Temple's bound for an excited level of H₁₂¹¹⁺ as a dodecagon

Nuclei 1–12, each of charge 1, are fixed in order around a regular dodecagon of side 0.5 about the origin of the xy plane, with 1 on the x axis. An electron in ℝ³, at distances r₁, …, r₁₂ from them, has H = −½Δ − 1/r₁ − … − 1/r₁₂ in atomic units. We enclose the lowest level E that transforms like z under D₁₂h, about the centroid, from a trial function's mean ⟨H⟩ and variance σ².

Bounds are rounded outwards (lower ones down, upper ones up), and gaps come from the printed numbers. Each basis's ⟨H⟩ and Eckart's numerator are rounded up, and ρ and Eckart's denominator down.

The point group D₁₂h makes all 12 sites equivalent. The distances, which the sums use unrounded, are
site | to 1–12 | others' charge/distance, summed
1 | 0.5 (×2), 0.966 (×2), 1.37 (×2), 1.67 (×2), 1.87 (×2), 1.93 | 10.3

All trial functions below have E's symmetry. If ρ is at most the next level of that symmetry, then ⟨(H−E)(H−ρ)⟩ ≥ 0, so E ≥ ⟨H⟩ − σ²/(ρ − ⟨H⟩) once ⟨H⟩ < ρ. Birman–Schwinger with N Sturmian shells on each of the 12 sites and a bounded tail certifies these floors under the first three such levels:
N | lowest | second | third | time
2 | −9.78 | −8.01 | −8.01 | 5 ms
4 | −7.20 | −4.52 | −4.31 | 9 ms
6 | −7.10 | −4.28 | −3.89 | 10 ms
8 | −7.09 | −4.27 | −3.85 | 10 ms
12 | −7.09 | −4.26 | −3.85 | 60 ms
20 | −7.083 | −4.260 | −3.841 | 2.1 s
So take ρ = −4.26.

Now give each site Gaussians with exponents 0.05×2.5ʲ, j = 0–16 for p, 0–7 for d and 2–5 for f, and keep their combinations of that symmetry; the interval integrals take 16 s. Temple uses the Ritz vector, and Lehmann's bound is Temple's maximized over the basis, which grows in j or in angular momentum, whichever gives the smaller σ². The split is the percentage of σ² within 0.05 of a site, from 0.05 to 0.5, and beyond 0.5 (uncertified).
basis | size | ⟨H⟩ | σ² ≤ | split | Temple | Lehmann | its gap/(−E)
p, j≤4 | 5 | −6.794 | 1.07 | <1/18/82 | −7.22 | −7.12 | 4.6%
pd, j≤4 | 10 | −7.0565 | 0.300 | <1/32/68 | −7.164 | −7.115 | 0.83%
pdf, j≤4 | 16 | −7.0785 | 0.106 | 1/60/39 | −7.117 | −7.101 | 0.32%
pdf, j≤6 | 22 | −7.08108 | 0.0244 | 4/30/66 | −7.0898 | −7.0844 | 0.047%
pdf, j≤8 | 25 | −7.08112 | 0.0186 | 2/11/87 | −7.0878 | −7.0827 | 0.022%
pdf, j≤11 | 28 | −7.08112 | 0.0181 | <1/11/89 | −7.0876 | −7.0825 | 0.019%
pdf, j≤16 | 33 | −7.08112 | 0.0181 | <1/11/89 | −7.0876 | −7.0825 | 0.019%
In the last row Temple's bound is 0.0181/2.82 ≈ 0.0064 under ⟨H⟩, and doesn't beat the Sturmian floor −7.083.

In the row pdf, j≤11, Lehmann's vector cuts Temple's error, measured from −7.08112, 4.7-fold although only 82% of it is the wanted state; 18% is the last row's second Ritz state, at −4.26.

Leaving out some of the 33 functions moves the two unrounded bounds as follows:
left out | ⟨H⟩ rises by | Lehmann falls by
j>8 | 5.7×10⁻⁷ | 0.00013
exponents up to 0.125 | 6.5×10⁻⁶ | 4.2×10⁻⁵
d | 0.00038 | 0.0011
f | 0.021 | 0.00077

The second level's floor from N = 2, −8.01, is under E itself and can't serve as ρ. With ρ = −4.52 from N = 4, Temple's last gap would be 0.0071 in place of 0.0064. Lehmann's method with two levels under ρ = −3.85 gives E ≥ −7.0856, no gain. Its floor for the second level of this symmetry is no better than the Sturmian one, which, with the second Ritz value, puts that level in [−4.2600, −4.2558], which is [2.8211, 2.8267] above E. By Eckart's inequality, at most (⟨H⟩ − E)/(ρ − E) ≤ 0.0014/2.82 ≤ 0.00050 of the last Ritz vector's squared norm lies outside the true state. Altogether −7.0825 ≤ E ≤ −7.08112.